Proving Temple's hypothesis for ¹A₁, ³B₂ and ¹B₂ in Li₂H₂⁶⁺ (R × 3R/2 rectangle, R = 1.25 bohr)

Two electrons move in the continuum around fixed nuclei: Li(1), H(1), H(2) and Li(2) go round a rectangle, whose side Li(1)–H(1) is R and whose side H(1)–H(2) is 3R/2, where R = 1.25. In atomic units Ĥ = h₁ + h₂ + 1/r₁₂, with h = −∇²/2 − 3/r_Li(1) − 1/r_H(1) − 1/r_H(2) − 3/r_Li(2). Energies omit the nuclear repulsion, 2·3/1.25 + 1/1.875 + 9/1.875 + 2·3/2.253 ≈ 12.796. The point group is C2v, with Li(1) at (0, −0.94, −0.31), H(1) at (0, −0.94, 0.94), H(2) at (0, 0.94, 0.94) and Li(2) at (0, 0.94, −0.31). In each of the sectors ¹A₁ (totally symmetric), ³B₂ (transforming like y) and ¹B₂, the levels are E₀ ≤ E₁ ≤ …, with each multiplet counted once. How much repulsion must a bound on E₁ keep for Temple's inequality to bound E₀?

Bounds are rounded outwards (lower ones and ρ down, upper ones up). Gaps and widths come from the printed numbers, and the gaps are rounded up.

For a normalized ψ of K symmetrized correlated Gaussians, λ = ⟨Ĥ⟩ is an upper bound and r = (Ĥ − λ)ψ is the residual. If λ < ρ ≤ E₁, then (Ĥ − E₀)(Ĥ − ρ) ≥ 0, which gives Temple's E₀ ≥ λ − ‖r‖²/(ρ − λ). Even with half its kinetic energy, h is certified to stay above −14. So with T the electrons' kinetic energy and any s > 0, Ĥ + c ≥ (T + s)/2 for c = 28 + s/2. Dividing the product by Ĥ + c discounts the residual's short wavelengths, and gives the weighted bound E₀ ≥ λ − μ(ρ + c)/(ρ − λ) for a certified μ ≥ 2⟨r|(T + s)⁻¹|r⟩. Both norms are rounded up far enough to cover the rounding of λ.

The states of h below −1.55 are counted by the eigenvalues above 1 of its Birman–Schwinger kernel. Expanding that in 2024 Sturmians, with a bound on the rest, shows that eigenvalue number 28 is at most 0.977, so there are only 27: 11×a₁ + 7×b₂ + 6×b₁ + 3×a₂. Gaussian orbitals |i⟩ approximate those, and 4×a₁ + 4×b₂ + 3×b₁ + a₂ more allow for correlation. Bounds on their residuals prove h ≥ Σ eᵢ|i⟩⟨i| − 1.55(1 − P), where P projects on all 39. These are the main ones used below, with their radius about the centre of charge, their mean inverse distance from each kind of centre (which shows where they sit) and their e:

orbital | √⟨r²⟩ | ⟨1/r_Li(1)⟩ | ⟨1/r_H(1)⟩ | e
1a₁ | 1.07 | 1.71 | 0.65 | −7.520
1b₂ | 1.12 | 1.82 | 0.64 | −7.251
2a₁ | 1.30 | 0.81 | 0.98 | −4.506
3a₁ | 1.34 | 0.93 | 0.61 | −3.911
2b₂ | 1.6 | 0.73 | 1.04 | −3.784
4a₁ | 2.0 | 0.68 | 0.50 | −3.266
3b₂ | 2.2 | 0.67 | 0.45 | −2.920
6a₁ | 2.4 | 0.52 | 0.55 | −2.389
7a₁ | 2.4 | 0.52 | 0.54 | −2.283

Without repulsion a configuration has its bare energy, the sum of its e. A state with an electron outside P is only known to lie above −7.520 − 1.55 = −9.070, a ceiling on every bound from these orbitals. Bazley's projection restores part of the repulsion: by Cauchy–Schwarz, 1/r₁₂ is at least the operator that is (Q r₁₂ Q)⁻¹ on a set Q of configurations and 0 elsewhere, so that replacement lowers every level. A bound is set either by an eigenvalue of the matrix inside Q or by something left outside. Q starts from the lowest two configurations. Each later step adds the lowest one outside if that holds the bound down, and otherwise the one that gains most at that step. The first few give a certificate: with their bare energies D on a diagonal and a rounded matrix M ≥ Q r₁₂ Q, completing squares in D + M⁻¹ − x leaves as many negative ones as there are eigenvalues below x. That is done with the exact M⁻¹ and shown rounded, without terms under 0.0005, and rounding M and x can leave it a little below the table's row for the same configurations. The conclusions use each table's last row, and not these short certificates. Each table also shows how far below λ the two bounds on E₀ fall with that ρ, rounded up.

¹A₁ has 15·16/2 (a₁⊗a₁) + 11·12/2 (b₂⊗b₂) + 9·10/2 (b₁⊗b₁) + 4·5/2 (a₂⊗a₂) = 241 configurations. With K = 256 (64 s), λ = −14.2614092, ‖r‖² = 0.340, s = 5, c = 30.5 and μ = 2.83×10⁻⁶.

added to Q | its bare energy | ρ set by | ρ | ρ − λ | Temple gap | weighted gap
nothing |  | (1b₂)² | −14.502 | −0.2405908 | no bound | no bound
(1a₁)² | −7.520 − 7.520 = −15.040 | Q's matrix | −14.268 | −0.0065908 | no bound | no bound
(1b₂)² | −7.251 − 7.251 = −14.502 | Q's matrix | −13.337 | 0.9244092 | 0.368 | 0.0000526
1a₁ 3a₁ | −7.520 − 3.911 = −11.431 | Q's matrix | −13.321 | 0.9404092 | 0.362 | 0.0000517
1a₁ 2a₁ | −7.520 − 4.506 = −12.026 | Q's matrix | −13.305 | 0.9564092 | 0.356 | 0.0000509
1b₂ 3b₂ | −7.251 − 2.920 = −10.171 | Q's matrix | −13.295 | 0.9664092 | 0.352 | 0.0000504
1a₁ 4a₁ | −7.520 − 3.266 = −10.786 | Q's matrix | −13.284 | 0.9774092 | 0.348 | 0.0000499
all 241 |  | Q's matrix | −13.136 | 1.1254092 | 0.303 | 0.0000437

In this order it takes two configurations to lift ρ above λ. For the first three, with x = −13.324:

rows of M | rows of M⁻¹, to four decimals | diagonal of D + M⁻¹ − x
1.296  −0.584  0.135 | 0.9601  0.4165  −0.0077 | −0.7559
−0.584  1.341  −0.284 | 0.4165  0.9583  0.1473 | −0.2197
0.135  −0.284  1.466 | −0.0077  0.1473  0.7114 | 2.6044

The quadratic form is about 2.604(v₃ − 0.003v₁ + 0.057v₂)² − 0.756(v₁ − 0.552v₂)² + 0.0019v₂². Outside Q nothing is below 1a₁ 2a₁ at −12.026, so E₁ ≥ −13.324, against the table's −13.321.

³B₂ has 15·11 (a₁⊗b₂) + 9·4 (b₁⊗a₂) = 201 configurations. With K = 256 (62 s), λ = −14.20005158, ‖r‖² = 0.321, s = 5, c = 30.5 and μ = 1.17×10⁻⁶.

added to Q | its bare energy | ρ set by | ρ | ρ − λ | Temple gap | weighted gap
nothing |  | 1b₂ 2a₁ | −11.757 | 2.44305158 | 0.132 | 0.00000898
1a₁ 1b₂ | −7.520 − 7.251 = −14.771 | 1b₂ 2a₁ | −11.757 | 2.44305158 | 0.132 | 0.00000898
1b₂ 2a₁ | −7.251 − 4.506 = −11.757 | 1a₁ 2b₂ | −11.304 | 2.89605158 | 0.111 | 0.00000776
1a₁ 2b₂ | −7.520 − 3.784 = −11.304 | Q's matrix | −11.178 | 3.02205158 | 0.107 | 0.00000749
1b₂ 6a₁ | −7.251 − 2.389 = −9.640 | Q's matrix | −11.174 | 3.02605158 | 0.107 | 0.00000748
2a₁ 3b₂ | −4.506 − 2.920 = −7.426 | Q's matrix | −11.170 | 3.03005158 | 0.106 | 0.00000747
1b₂ 7a₁ | −7.251 − 2.283 = −9.534 | Q's matrix | −11.168 | 3.03205158 | 0.106 | 0.00000746
all 201 |  | Q's matrix | −11.142 | 3.05805158 | 0.105 | 0.00000741

Dropping the repulsion already gives ρ > λ. For the first three, with x = −11.179:

rows of M | rows of M⁻¹, to four decimals | diagonal of D + M⁻¹ − x
1.904  −0.071  −0.068 | 0.5270  0.0262  0.0236 | −3.0650
−0.071  1.713  −0.314 | 0.0262  0.6036  0.1025 | 0.0256
−0.068  −0.314  1.867 | 0.0236  0.1025  0.5537 | 0.4287

The quadratic form is about −3.065(v₁ − 0.009v₂ − 0.008v₃)² + 0.429(v₃ + 0.239v₂)² + 0.0013v₂². Outside Q nothing is below 1b₂ 3a₁ at −11.162, so E₁ ≥ −11.179, against the table's −11.178.

¹B₂ has 15·11 (a₁⊗b₂) + 9·4 (b₁⊗a₂) = 201 configurations. With K = 256 (59 s), λ = −13.0559733, ‖r‖² = 0.299, s = 5, c = 30.5 and μ = 4.09×10⁻⁶.

added to Q | its bare energy | ρ set by | ρ | ρ − λ | Temple gap | weighted gap
nothing |  | 1b₂ 2a₁ | −11.757 | 1.2989733 | 0.231 | 0.0000591
1a₁ 1b₂ | −7.520 − 7.251 = −14.771 | 1b₂ 2a₁ | −11.757 | 1.2989733 | 0.231 | 0.0000591
1b₂ 2a₁ | −7.251 − 4.506 = −11.757 | 1a₁ 2b₂ | −11.304 | 1.7519733 | 0.171 | 0.0000449
1a₁ 2b₂ | −7.520 − 3.784 = −11.304 | 1b₂ 3a₁ | −11.162 | 1.8939733 | 0.158 | 0.0000418
1b₂ 3a₁ | −7.251 − 3.911 = −11.162 | Q's matrix | −11.153 | 1.9029733 | 0.158 | 0.0000416
1b₂ 6a₁ | −7.251 − 2.389 = −9.640 | Q's matrix | −11.148 | 1.9079733 | 0.157 | 0.0000415
3a₁ 2b₂ | −3.911 − 3.784 = −7.695 | Q's matrix | −11.145 | 1.9109733 | 0.157 | 0.0000415
all 201 |  | Q's matrix | −11.116 | 1.9399733 | 0.155 | 0.0000409

Dropping the repulsion already gives ρ > λ. For the first three, with x = −11.154:

rows of M | rows of M⁻¹, to four decimals | diagonal of D + M⁻¹ − x
0.737  −0.138  −0.084 | 1.3938  0.1397  0.0950 | −2.2232
−0.138  1.656  −0.410 | 0.1397  0.6532  0.1523 | 0.0502
−0.084  −0.410  1.836 | 0.0950  0.1523  0.5830 | 0.4330

The quadratic form is about −2.223(v₁ − 0.063v₂ − 0.043v₃)² + 0.437(v₃ + 0.362v₂)² + 0.0017v₂². Outside Q nothing is below 1b₂ 3a₁ at −11.162, so E₁ ≥ −11.162.

Below, E₀ is enclosed by λ and the smallest gap. Separate Ritz calculations bound E₁ from above. The width of E₀'s enclosure is given relative to the ionization energy (the ion's ground energy, from a separate trial function, less this level's upper bound: −7.513 + 14.261 = 6.748 for ¹A₁, −7.513 + 14.200 = 6.687 for ³B₂, −7.513 + 13.055 = 5.542 for ¹B₂).

sector | leading configurations of E₀ → E₁ (uncertified) | E₀ | width | E₁ | E₁ − E₀
¹A₁ | (1a₁)² (71%) → (1b₂)² (69%) | [−14.2614529, −14.2614092] | 0.00065% | [−13.136, −12.986] | [1.125, 1.276]
³B₂ | 1a₁ 1b₂ (over 99%) → 1b₂ 2a₁ (91%) | [−14.20005899, −14.20005158] | 0.00011% | [−11.142, −11.122] | [3.058, 3.079]
¹B₂ | 1a₁ 1b₂ (96%) → 1b₂ 2a₁ (77%) | [−13.0560142, −13.0559733] | 0.00074% | [−11.116, −11.089] | [1.939, 1.968]

The second Ritz value of ψ's Gaussians, −11.105 in ³B₂ and −11.036 in ¹B₂, is above E₁ and would be a false ρ. The lowest triplet is ³B₂, as the same methods give ³A₁ ≥ −11.395, ³B₁ ≥ −10.754 and ³A₂ ≥ −10.495.